Stretching zero-point energy of isobutyronitrile

Consider the 7 bonds to hydrogen of isobutyronitrile (SMILES CC(C)C#N), leaving out all other motion: 1 is C–H (1.105 Å, a = 1.97 Å⁻¹); 2 and 3 are C–H (1.100 Å, a = 1.93 Å⁻¹); 4 and 5 are C–H (1.101 Å, a = 1.93 Å⁻¹); 6 and 7 are C–H (1.101 Å, a = 1.93 Å⁻¹). With Δrᵢ a bond's extension and aᵢ its Morse parameter, let xᵢ = aᵢΔrᵢ ∈ ℝ, pᵢ = −i∂/∂xᵢ and yᵢ = 1 − exp(−xᵢ). Wilson's kinetic matrix and B3LYP/def2-SVP force constants, rounded and without couplings under 0.4%, give symmetric matrices g and f. In cm⁻¹, H = p·gp + y·fy, with

p·gp = 70.4p₁² + 67.5(p₂² + p₃² + p₄² + p₅² + p₆² + p₇²) − 3.3(p₂p₄ + p₂p₆ + p₃p₅ + p₃p₇ + p₄p₆ + p₅p₇),
y·fy = 33100y₁² + 36100(y₂² + y₃²) + 35800(y₄² + y₅² + y₆² + y₇²) + 300(y₂y₆ + y₃y₇).

Bound its lowest eigenvalue E. All claims are about this model, not about experiment.

Bounds, including any figure marked "at least", are rounded outwards (lower ones down, upper ones up); within lower bounds, ε and d·η/2 are rounded up, and the bonds' energies down. The percentages below come from the printed numbers.

Uncoupled, each bond would be a Morse oscillator with energy √(gᵢᵢfᵢᵢ) − gᵢᵢ/4, in all 1508.912 + 2·1544.134 + 2·1537.635 + 2·1537.635 = 10747.720. Since |2gᵢⱼpᵢpⱼ| ≤ ε(gᵢᵢpᵢ² + gⱼⱼpⱼ²) for ε = |gᵢⱼ|/√(gᵢᵢgⱼⱼ), and likewise for f, paying for the cross terms leaves the shares (1, 0.95, 0.95, 0.95, 0.95, 0.95, 0.95) of the gᵢᵢ and (1, 0.995, 0.995, 1, 1, 0.995, 0.995) of the fᵢᵢ. So E ≥ 1508.91 + 2·1501.64 + 2·1499.11 + 2·1495.32 = 10501.05, and with one quantum in bond 6 the next level is at least 13395.51.

Completing a square with any vector field F(x) gives p·gp ≥ div F − F·g⁻¹F. Take F = N(y − η) for a matrix N with diagonal d, so that div F = Σdᵢ(1 − yᵢ), and put η = f⁻¹d/2. What remains is a quadratic form, and

E ≥ tr N − d·η/2 whenever f − Nᵀg⁻¹N ⪰ 0.

For N = diag(1526.5, 1525.6, 1525.6, 1515.9, 1515.9, 1519.2, 1519.2) that matrix has the pivots 0.536, 1580, 1580, 1250, 1250, 3.50, 3.50, and E ≥ 10647.9 − 113.90. The choice N = √(gf) makes the matrix vanish. Its trace is half the sum of the harmonic frequencies 3039.9, 3039.9, 3053.0, 3144.6, 3144.6, 3153.9, 3153.9, which before their rounding is at least 10864.982. It has d = (1526.51, 1560.73, 1560.73, 1554.27, 1554.27, 1554.23, 1554.23) and η = (0.0231, 0.0215, 0.0215, 0.0217, 0.0217, 0.0216, 0.0216), whose unrounded values give d·η/2 ≤ 118.536.

From above, take the product of exp(−bᵢ(1 − mᵢ)xᵢ + bᵢyᵢ), with b = (21.68, 23.13, 23.13, 23.03, 23.03, 23.03, 23.03) and means ⟨y⟩ = m = (0.0231, 0.0215, 0.0215, 0.0217, 0.0217, 0.0216, 0.0216). Its energy is 5314.95 (kinetic) + 5314.61 (variances) + 118.44 (m·fm). Ritz's method multiplies it by polynomials in y. Each distance below is to the best opposite bound, 10746.458970 or 10746.458972, relative to the anharmonic correction 118.536.

method | bound | distance | time
N diagonal | ≥ 10534.00 | 179% | 30 ms
N on bonds that meet (19 entries) | ≥ 10746.446 | 0.011% | 30 ms
N full (49 entries) | ≥ 10746.446 | 0.011% | 5 ms
degree 0 (1 function) | ≤ 10748.0 | 1.3% | 40 ms
degree 2 (36 functions) | ≤ 10746.483 | 0.020% | 40 ms
degree 4 (330 functions) | ≤ 10746.459011 | 3.5×10⁻⁵% | 60 ms
degree 6 (1716 functions) | ≤ 10746.458972 | 1.7×10⁻⁶% | 100 ms

Temple's inequality, with the variance 0.002369 at degree 6 and the next level's bound 13395.51, gives E ≥ 10746.458970. That beats the full N. So 10746.458970 ≤ E ≤ 10746.458972 for isobutyronitrile, and the uncoupled value is too high by at least 1.2.

Forcing some entries of N to zero, and maximizing its trace again, shows what the 5 kinds of pair with the largest |NᵢⱼNⱼᵢ| are worth; the loss is the fall in the lower bound. Couplings are relative to the geometric mean of the diagonal, and the correlation of the y's is the Ritz state's.

pairs | bonds | in g | in f | correlation | loss
(2,4) (3,5) | C–H, C–H | −0.024 | 0 | −0.012 | 75
(4,6) (5,7) | C–H, C–H | −0.024 | 0 | −0.012 | 75
(2,6) (3,7) | C–H, C–H | −0.024 | 0.004 | −0.014 | 62
(4,5) | C–H, C–H | 0 | 0 | 0.000 | <0.3
(6,7) | C–H, C–H | 0 | 0 | −1×10⁻¹¹ | <0.3

For other masses, recalculate the full N, and the Ritz value at degree 6 with b and m adapted to the new g. A deuteron on bond 1 makes g₁₁ = 37.97 and 10349.116 ≤ E ≤ 10349.129. A deuteron on bond 2 makes g₂₂ = 36.37 and 10338.746 ≤ E ≤ 10338.760. A deuteron on bond 4 makes g₄₄ = 36.37 and 10340.524 ≤ E ≤ 10340.538. A deuteron on bond 6 makes g₆₆ = 36.37 and 10340.475 ≤ E ≤ 10340.489. In this model deuterium therefore prefers bond 2 (C–H), by at least 1.7 cm⁻¹.

Gaps and ratios use the printed bounds unless stated. Intermediate decimals and uncertified values are each rounded from full precision. The final lower bound is from Temple's inequality.